A sum of squares for the XXZ model on a triangle

Each site has a spin ½ with Pauli matrices X, Y, Z, and a string is a product of these. Enclose the lowest eigenvalue E₀ of
  (a) H = −2X₁X₂ − 2Y₁Y₂ − 2X₁X₃ − 2Y₁Y₃ − 2X₂X₃ − 2Y₂Y₃ − Z₁Z₂ − Z₁Z₃ − Z₂Z₃
  (b) H = −2X₁X₂ − 2Y₁Y₂ − 2X₁X₃ − 2Y₁Y₃ − 2X₂X₃ − 2Y₂Y₃ − 3Z₁Z₂ − 3Z₁Z₃ − 3Z₂Z₃

Bounds are rounded outwards (lower ones down, upper ones up). Percentages come from the rounded numbers as printed.

(a) Giving each term its own lowest eigenvalue, E₀ ≥ −15. The aim is to write the energy as a constant plus squares A†A, whose means cannot be negative. H is unchanged by the site permutations (1 2 3) and (1 2). Average the ground state over the group that these generate, and write ≃ between operators that then have equal means. Then H ≃ −6X₁X₂ − 6Y₁Y₂ − 3Z₁Z₂. In A†A, two strings with real coefficients leave a cross term only if they commute, and a relative factor i reverses that. Take
  A₁ = 7Y₁Y₃ − 2Y₂Y₃ + 9Z₁Z₂ − Z₂Z₃ − 4iY₁Z₂X₃ + 10iZ₁X₂Y₃
    A₁†A₁ = 251 − 28Y₁Y₂ − 56Z₂Z₃ − 140X₁X₂ − 4X₂X₃ − 40Z₁Z₂ − 18Z₁Z₃ − 72X₁X₃ − 180Y₂Y₃ − 8Y₁Y₃ ≃ 251 − 216Y₁Y₂ − 114Z₁Z₂ − 216X₁X₂
Let W = A₁†A₁, and compare it with the energy term by term:
operator | coefficient in W | in 36H
X₁X₂ | −216 | −216
Y₁Y₂ | −216 | −216
Z₁Z₂ | −114 | −108
1 | 251 | 0
So 36H ≃ W − 251 + 6Z₁Z₂. As ⟨W⟩ ≥ 0 and no string's mean exceeds 1 in size, E₀ ≥ (−251 − 6)/36 = −257/36 ≥ −7.1389.

For an upper bound, take the state (unnormalized, with Z = 1 on ↑):
  |↑↓↓⟩ + |↓↑↓⟩ + |↓↓↑⟩ on sites 1, 2 and 3, with ⟨X₁X₂⟩ = ⟨X₁X₃⟩ = ⟨Y₁Y₂⟩ = ⟨Y₁Y₃⟩ = ⟨X₂X₃⟩ = ⟨Y₂Y₃⟩ = 2/3, ⟨Z₁Z₂⟩ = ⟨Z₁Z₃⟩ = ⟨Z₂Z₃⟩ = −1/3
This gives ⟨H⟩ = −2·(2/3) − 2·(2/3) − 2·(2/3) − 2·(2/3) − 2·(2/3) − 2·(2/3) + 1/3 + 1/3 + 1/3 = −7.

Hence −7.1389 ≤ E₀ ≤ −7, a gap of 2.0% of the trial energy's depth below the spectrum's mean (at 0). Numerically (uncertified) E₀ ≈ −7.0000, so the lower bound has all of the slack.

(b) Term by term, E₀ ≥ −21. Average as before. Then H ≃ −6X₁X₂ − 6Y₁Y₂ − 9Z₁Z₂. Take
  A₁ = Y₁Y₂ − Y₂Y₃ + iZ₁Y₂X₃ − iX₁Y₂Z₃
    A₁†A₁ = 4 − 4Y₁Y₃ − 4X₁X₃ − 4Z₁Z₃ ≃ 4 − 4Y₁Y₂ − 4X₁X₂ − 4Z₁Z₂
Let W = 3A₁†A₁:
operator | in W | in 2H
X₁X₂ | 3·(−4) = −12 | −12
Y₁Y₂ | 3·(−4) = −12 | −12
Z₁Z₂ | 3·(−4) = −12 | −18
1 | 3·4 = 12 | 0
So 2H ≃ W − 12 − 6Z₁Z₂. Thus E₀ ≥ (−12 − 6)/2 = −9.

For an upper bound, take the state:
  |↑↑↑⟩ on sites 1, 2 and 3, with ⟨X₁X₂⟩ = ⟨X₁X₃⟩ = ⟨Y₁Y₂⟩ = ⟨Y₁Y₃⟩ = ⟨X₂X₃⟩ = ⟨Y₂Y₃⟩ = 0, ⟨Z₁Z₂⟩ = ⟨Z₁Z₃⟩ = ⟨Z₂Z₃⟩ = 1
This gives ⟨H⟩ = −3 − 3 − 3 = −9. The bounds meet, so E₀ = −9.